The best order of 7 unequal screened charges in a linear harmonic trap

7 classical particles move on the x axis: 3 of kind A (charge q = 1, trap energy x²), 2 of kind B (charge q = 3, trap energy 1.5x²) and 2 of kind C (charge q = 4, trap energy 0.5x²). A pair at distance r adds qq′ exp(−r)/r. Find the order in the ground state, and enclose its energy E₀.

Bounds, including the cost of other orders, are rounded outwards (lower ones down, upper ones up), and the closest rival's energy down and its slack up. Percentages come from the printed bounds.

Clusters first. Write each trap energy as kx²/2. The k total 14, so Lagrange's identity bounds the trap energy below by Σ_pairs kk′r²/28, and each pair can be minimized alone.
pair | number | energy | best r | minimum
AA | 3 | (1/7)r² + exp(−r)/r | 1.3 | 0.4511
AB | 6 | (3/14)r² + 3 exp(−r)/r | 1.557 | 0.9256
AC | 6 | (1/14)r² + 4 exp(−r)/r | 2.166 | 0.5468
BB | 1 | (9/28)r² + 9 exp(−r)/r | 1.846 | 1.8650
BC | 4 | (3/28)r² + 12 exp(−r)/r | 2.515 | 1.0635
CC | 1 | (1/28)r² + 16 exp(−r)/r | 3.293 | 0.5677
So E₀ ≥ 16.87. The sum of a triple's three such pair energies has the minimum (certified as below) AAA 1.660 (×1), AAB 2.743 (×6), AAC 1.750 (×6), BAB 4.309 (×3), BAC 2.786 (×12), CAC 1.753 (×3), BBC 4.673 (×2), CBC 2.970 (×2). Each pair lies in 5 triples, and dividing the total by 5 gives E₀ ≥ 19.10. The 35 clusters of 4, divided by 10, give 21.13. The 21 clusters of 5, divided by 10, give 22.96.

In a fixed order each pair energy is convex in x′ − x, so it lies above its tangent at trial positions, a constant force qq′ e⁻ʳ(1 + r)/r². The particles then decouple. With G the net force on one from the others, minimizing kx²/2 − Gx gives E ≥ E_trial − Σ (kx − G)²/(2k) for that whole order. Take CBAAABC at −2.9, −1.3, −0.5, 0, 0.5, 1.3, 2.9. For each later particle, a row gives the distance, the pair energy and the force on that particle.
C₁ | 1.6, 1.514, 2.461 | 2.4, 0.151, 0.214 | 2.9, 0.076, 0.102 | 3.4, 0.039, 0.051 | 4.2, 0.043, 0.053 | 5.8, 0.008, 0.01
B₂ | 0.8, 1.685, 3.791 | 1.3, 0.629, 1.113 | 1.8, 0.275, 0.429 | 2.6, 0.257, 0.356 | 4.2, 0.043, 0.053
A₃ | 0.5, 1.213, 3.639 | 1, 0.368, 0.736 | 1.8, 0.275, 0.429 | 3.4, 0.039, 0.051
A₄ | 0.5, 1.213, 3.639 | 1.3, 0.629, 1.113 | 2.9, 0.076, 0.102
A₅ | 0.8, 1.685, 3.791 | 2.4, 0.151, 0.214
B₆ | 1.6, 1.514, 2.461
particle | G | kx | slack
C₁ | −2.891 | −2.9 | 4.1×10⁻⁵
B₂ | −3.281 | −3.9 | 0.064
A₃ | −0.85 | −1 | 0.0056
A₄ | 0 | 0 | 0
A₅ | 0.85 | 1 | 0.0056
B₆ | 3.281 | 3.9 | 0.064
C₇ | 2.891 | 2.9 | 4.1×10⁻⁵
The rows' pair energies sum to 1.831 + 2.889 + 1.895 + 1.918 + 1.836 + 1.514, and the trap adds 13.980. The minimum for CBAAABC is therefore in [25.72, 25.87].

trial for CBAAABC | lower | upper | gap/E₀
equal spacing 1 from −3, matched to the equilibrium | −61 | 37 | 379%
equilibrium rounded to 0.1 | 25.72 | 25.87 | 0.58%
equilibrium rounded to 0.01 | 25.8304 | 25.8378 | 0.029%
equilibrium rounded to 0.001 | 25.837373 | 25.837408 | 0.00014%
Measured from the final upper bound, the cluster bounds leave 35%, 26%, 18% and 11%.

The closest rival, CABAABC, taken at −2.79, −1.48, −0.7, 0.02, 0.51, 1.29, 2.9, has the unbalanced forces 0.04, −0.068, −0.067, 0.077, 0.053, 0.007, −0.021, so it can't go below its energy less its slack, 26.437 − 0.006 = 26.431. Certifying all 108 orders (up to reflection) at their equilibria, in interval arithmetic, took 0.1 s. The table has the lowest 14 and the highest two.
rank | order | spacings | E, at least
1 | CBAAABC | 1.61, 0.78, 0.48, 0.48, 0.78, 1.61 | 25.837403
2 | CABAABC | 1.30, 0.78, 0.72, 0.49, 0.78, 1.61 | 26.436
3 | CAABABC | 1.28, 0.54, 0.72, 0.73, 0.79, 1.60 | 26.745
4 | CAAABBC | 1.28, 0.54, 0.49, 0.71, 1.06, 1.60 | 26.834
5 | CABABAC | 1.30, 0.78, 0.74, 0.74, 0.78, 1.30 | 27.08
6 | CAABBAC | 1.28, 0.54, 0.72, 1.00, 0.78, 1.30 | 27.52
7 | BBAAACC | 1.12, 0.72, 0.47, 0.50, 0.98, 1.62 | 29.43
8 | BAAABCC | 0.84, 0.49, 0.47, 0.72, 1.29, 1.60 | 29.53
9 | BABAACC | 0.85, 0.73, 0.71, 0.50, 0.99, 1.61 | 29.68
10 | BAABACC | 0.84, 0.50, 0.70, 0.74, 1.00, 1.61 | 29.71
11 | ABAABCC | 0.82, 0.74, 0.48, 0.72, 1.29, 1.60 | 30.62
12 | ABABACC | 0.82, 0.75, 0.71, 0.74, 1.00, 1.61 | 30.85
13 | ABBAACC | 0.82, 1.01, 0.70, 0.50, 0.98, 1.61 | 30.95
14 | AABABCC | 0.58, 0.73, 0.72, 0.74, 1.29, 1.60 | 31.29
107 | ABACCBA | 0.77, 0.71, 0.72, 1.10, 1.00, 0.74 | 45.67
108 | AABCCBA | 0.54, 0.67, 0.98, 1.10, 0.99, 0.74 | 46.82
The first equilibrium's energy is at most 25.837404. So 25.837403 ≤ E₀ ≤ 25.837404, and the ground state is CBAAABC. Any inequivalent order costs at least 0.59 more, about 2.3% of E₀.